Two proposed lower bounds for three attracting masses, 1, 9 and 9

In the 3D continuum (ħ = 1), three particles with masses 1, 9 and 9 have
H = p₁²/2 + p₂²/18 + p₃²/18 − 2/r₁₂ − 1/r₁₃ − 5/r₂₃.
E is the bottom of the spectrum at zero total momentum, with no exchange symmetry imposed.
Test these claims.
(a) The local energy of exp(−1.8r₁₂ − 0.9r₁₃ − 45r₂₃/2) is −117/2 − 1.62·cos θ₁ − (9/2)·cos θ₂ − (9/4)·cos θ₃, with θᵢ the angle at i. A triangle's cosines sum to at most 3/2, at 60°, so E ≥ −117/2 − (1.62 + 9/2 + 9/4)/2.
(b) Replace each −g/r by its tangent in r², −3g/(2d) + gr²/(2d³), with g/d³ = 7mᵢmⱼ. All six modes then have frequency √133, so E ≥ 3√133 − 1.5·(252^(1/3) + 63^(1/3) + 14175^(1/3)).

Final and intermediate bounds are rounded outwards (lower ones down, upper ones up) unless marked otherwise, with their coefficients rounded in the safe direction. The gap comes from the printed bounds.

1. A trial state. Any state's mean energy bounds E from above. Put r₁₂ = x + y, r₁₃ = x + z, r₂₃ = y + z, with volume r₁₂r₁₃r₂₃ dx dy dz. For the weight exp(−αx − βy − γz), let Π = αβγ. In units of 1/Π³, the overlap (the integral of 1) is 2(α + β + γ)(αβ + αγ + βγ) − 4Π, and the integral of 1/r₁₂ is 2α²β² + (α + β + γ)Π. By parts, ψ = e^(−F) has ⟨p²⟩ = ⟨∇²F⟩/2. Take ψ = exp(−r₁₂/2 − r₁₃/2 − 7r₂₃).
ψ² has (α, β, γ) = (2, 15, 15), Π = 450 and overlap 2·32·285 − 4·450 = 16440. 1/r₁₂ gives 2·30² + 14400 = 16200, 1/r₁₃ gives 2·30² + 14400 = 16200 and 1/r₂₃ gives 2·225² + 14400 = 115650.
Then p₁² gives (1/2)·16200 + (1/2)·16200 = 16200, p₂² gives (1/2)·16200 + 7·115650 = 817650 and p₃² gives (1/2)·16200 + 7·115650 = 817650. The kinetic energy is (1/2)·16200 + (1/18)·817650 + (1/18)·817650 = 98950 and the net attraction is 2·16200 + 16200 + 5·115650 = 626850.
Multiplying the exponents by λ gives ⟨H⟩ ≤ 6.0189λ² − 38.129λ. At λ ≈ 3.167, E ≤ −38.129²/(4·6.0189) ≤ −60.38.

2. A bound that holds. Each of these momenta is conjugate to its pair's separation, and is squared using p₁ + p₂ + p₃ = 0:
k₁₂ = p₁, k₁₂² = p₁²
k₁₃ = 1.01p₁ + p₃/100, k₁₃² = 1.01p₁² + 0.0101p₂² − p₃²/100
k₂₃ = 0.48p₂ − 0.52p₃, k₂₃² = −0.2496p₁² + 0.48p₂² + 0.52p₃²
The kinetic energy is at least 0.306k₁₂² + 0.219k₁₃² + 0.111k₂₃², term by term:
p₁²: 0.306 + 1.01·0.219 − 0.2496·0.111 ≤ 1/2
p₂²: 0.0101·0.219 + 0.48·0.111 ≤ 1/18
p₃²: −0.01·0.219 + 0.52·0.111 ≤ 1/18
As ak² − g/r ≥ −g²/(4a), E ≥ −(4/0.306 + 1/0.219 + 25/0.111)/4 ≥ −60.72.

3. The claims.
(a) comes to −62.68 (rounded up). That's true, as E ≥ −60.72, but the argument fails. With unequal weights the equilateral triangle isn't the worst: the cosine terms reach ((9/2)·(9/4)/1.62 + (9/2)·1.62/(9/4) + (9/4)·1.62/(9/2))/2 = 5.15, not 4.185.
(b) comes to −17.15 (rounded down), and is false: the trial state lies at least 43.23 below it. −1/r is concave in r², so its tangents lie above it, and the number is an upper bound.

Result: −60.72 ≤ E ≤ −60.38. The gap is 0.56% of the trial state's total binding, 60.38.